A ground-state bootstrap for a spin-½ chain of period two with YYX, YIY and Z terms

Each cell n ∈ ℤ has two spins ½, with Pauli matrices (Xₙ, Yₙ, Zₙ) and (X′ₙ, Y′ₙ, Z′ₙ), and

H = Σₙ [Y′ₙYₙ₊₁X′ₙ₊₁ − 0.5 YₙYₙ₊₁ + Z′ₙ − 0.75 Zₙ].

Without a trial state, bound ⟨Z′ₙ⟩ and the energy per cell, e, in every translation-invariant ground state.

Bounds are rounded outwards (lower ones down, upper ones up). Widths and percentages come from the printed bounds.

A ground state is stationary and no local operator A can lower its energy, so ⟨[H, A]⟩ = 0 and ⟨A†[H, A]⟩ ≥ 0. For example,

[H, Xₙ] = 2i(−0.75Yₙ + 0.5Yₙ₋₁Zₙ + 0.5ZₙYₙ₊₁ − Y′ₙ₋₁ZₙX′ₙ),
[H, Zₙ] = 2i(−0.5Yₙ₋₁Xₙ − 0.5XₙYₙ₊₁ + Y′ₙ₋₁XₙX′ₙ),
[H, X′ₙ] = 2i(Y′ₙ − Z′ₙYₙ₊₁X′ₙ₊₁),
[H, Z′ₙ] = 2i(−Y′ₙ₋₁YₙY′ₙ + X′ₙYₙ₊₁X′ₙ₊₁).

A semidefinite program over locally translation-invariant density matrices on five spins (ordered 1, 1′, 2, …) gives only ⟨Z′ₙ⟩ ≥ −1. Each line adds one equation, or the real part of one inequality, rescaled and with its strings translated to the origin. It was picked for its gain and brevity, from up to 12 violated ones tried at that step. Its value at the previous optimum and the program's new bound follow.
- A = 2X₂ + 2iY₂ − iZ′₁Y₂: ⟨27Z₁ + 12Z′₁ − 12Z′₁Z₂ + 16Y₁Y₂ + 16X′₁X₂X′₂ − 24Y′₁Y₂X′₂⟩ ≥ 24 (was −12.00), and still ⟨Z′ₙ⟩ ≥ −1.
- A = X′₁X₂Y′₂: ⟨4X′₁X₂X′₂ + 3X′₁Y₂Y′₂ − 4Y′₁X₂Y′₂ + 4Z′₁Z₂Z′₂ − 2Y₁X′₁Z₂Y′₂ − 2X′₁Z₂Y′₂Y₃⟩ = 0 (was 3.30), and now ⟨Z′ₙ⟩ ≥ −0.970.
- A = Y₁X₂: ⟨2Z₁ + 3X₁X₂ − 3Y₁Y₂ + 2Y₁Z₂Y₃ − 4Y₁Y′₁Z₂X′₂⟩ = 0 (was −1.58), and now ⟨Z′ₙ⟩ ≥ −0.963.
- A = X₁Z′₁Y₂: ⟨2Z₁Z′₁ + 3X₁Z′₁X₂ − 3Y₁Z′₁Y₂ + 4X₁X′₁X′₂ + 2Y₁Z₂Z′₂Y₃⟩ = 0 (was −0.39), and now ⟨Z′ₙ⟩ ≥ −0.955.

Starting afresh from ⟨Z′ₙ⟩ ≤ 1:
- A = X′₁ − iY′₁: ⟨Z′₁ + Y′₁Y₂X′₂⟩ ≤ −1 (was 1.00), and now ⟨Z′ₙ⟩ ≤ 0.001.
- A = X₁ + 3iY₁: ⟨15Z₁ + 2Y₁Y₂ − 2Y′₁Y₂X′₂⟩ ≥ 9 (was 2.00), and now ⟨Z′ₙ⟩ ≤ −0.066.
- A = X′₁X₂Y′₂: ⟨4X′₁X₂X′₂ + 3X′₁Y₂Y′₂ − 4Y′₁X₂Y′₂ + 4Z′₁Z₂Z′₂ − 2Y₁X′₁Z₂Y′₂ − 2X′₁Z₂Y′₂Y₃⟩ = 0 (was −1.01), and now ⟨Z′ₙ⟩ ≤ −0.069.
- A = 2X′₁ − 2iY′₁ − iZ₁Y′₁: ⟨4Z₁ + 9Z′₁ + 4Z₁Z′₁ − Y₁Y₂ + 8Y′₁Y₂X′₂⟩ ≤ −8 (was −7.59), and now ⟨Z′ₙ⟩ ≤ −0.072.

Starting afresh from e ≤ 2.143:
- A = 2X′₁X₂ − 2iY′₁X₂ + Y′₁Y₂: ⟨43Z₁ − 48Z′₁ + 40Z′₁Z₂ + 32Y₁Y₂ + 16Y₁Z′₁Y₂ − 36Y′₁Y₂X′₂ + 16Z′₁Y₂Y₃ + 16Y′₁Y₂X′₂Z₃⟩ ≥ 44 (was −148.54), and now e ≤ 0.414.
- A = 2X′₁ − iY′₁ + X′₁Z₂: ⟨2Z₁ + 6Z′₁ + 4Z′₁Z₂ − Y₁Y₂ + 5Y′₁Y₂X′₂⟩ ≤ −4 (was 10.35), and now e ≤ −0.139.
- A = X₂ + 2iY₂ − Z′₁X₂: ⟨9Z₁ + 6Z′₁ − 3Z′₁Z₂ + 4Y₁Y₂ − 2Y₁Z′₁Y₂ − 4Y′₁Y₂X′₂ − 2Z′₁Y₂Y₃⟩ ≥ 6 (was −18.63), and now e ≤ −0.772.

The state may be averaged over complex conjugation and over the Pauli strings that commute with H, which settles many equations. With the remaining ones that fit the window (for single strings A within it), and the inequalities of all A on k adjacent spins, the bounds are as follows. Widths are those of e, relative to the estimate |e| ≈ 2.01049 from the trial state below.

spins | k | equations | ⟨Z′ₙ⟩ | e | width / |e| | time
4 | 1 | 0 | −1 to −0.067 | −2.201 to −1.439 | 38% | 0.09 s
5 | 2 | 6 | −0.950 to −0.148 | −2.129 to −1.663 | 23% | 0.2 s
6 | 3 | 45 | −0.894 to −0.783 | −2.0354 to −1.892 | 7.1% | 3 s

A matrix-product state of bond dimension 32 has ⟨Z′ₙ⟩ = −0.8857 and proves e ≤ −2.01049. On six spins:

conditions | ⟨Z′ₙ⟩
equations only | −0.895 to 0.895
equations, k = 1 | −0.895 to −0.502
equations, k = 2 | −0.895 to −0.551
equations, k = 3 | −0.894 to −0.783
e ≤ −2.01049 only | −0.953 to −0.767
equations, k = 3, e ≤ −2.01049 | −0.893 to −0.842

The interval from commutators, of width 0.111, is 1.7 times narrower than the one from the trial energy, of width 0.186. On six spins positivity alone gives e ≥ −2.0371, and commutators raise that to −2.0354, closing about 6% of its gap to −2.01049. Without a trial state, the best bounds are −0.894 ≤ ⟨Z′ₙ⟩ ≤ −0.783 and −2.0354 ≤ e ≤ −1.892. They come from the first table's row for six spins. The programs' certificates are not printed.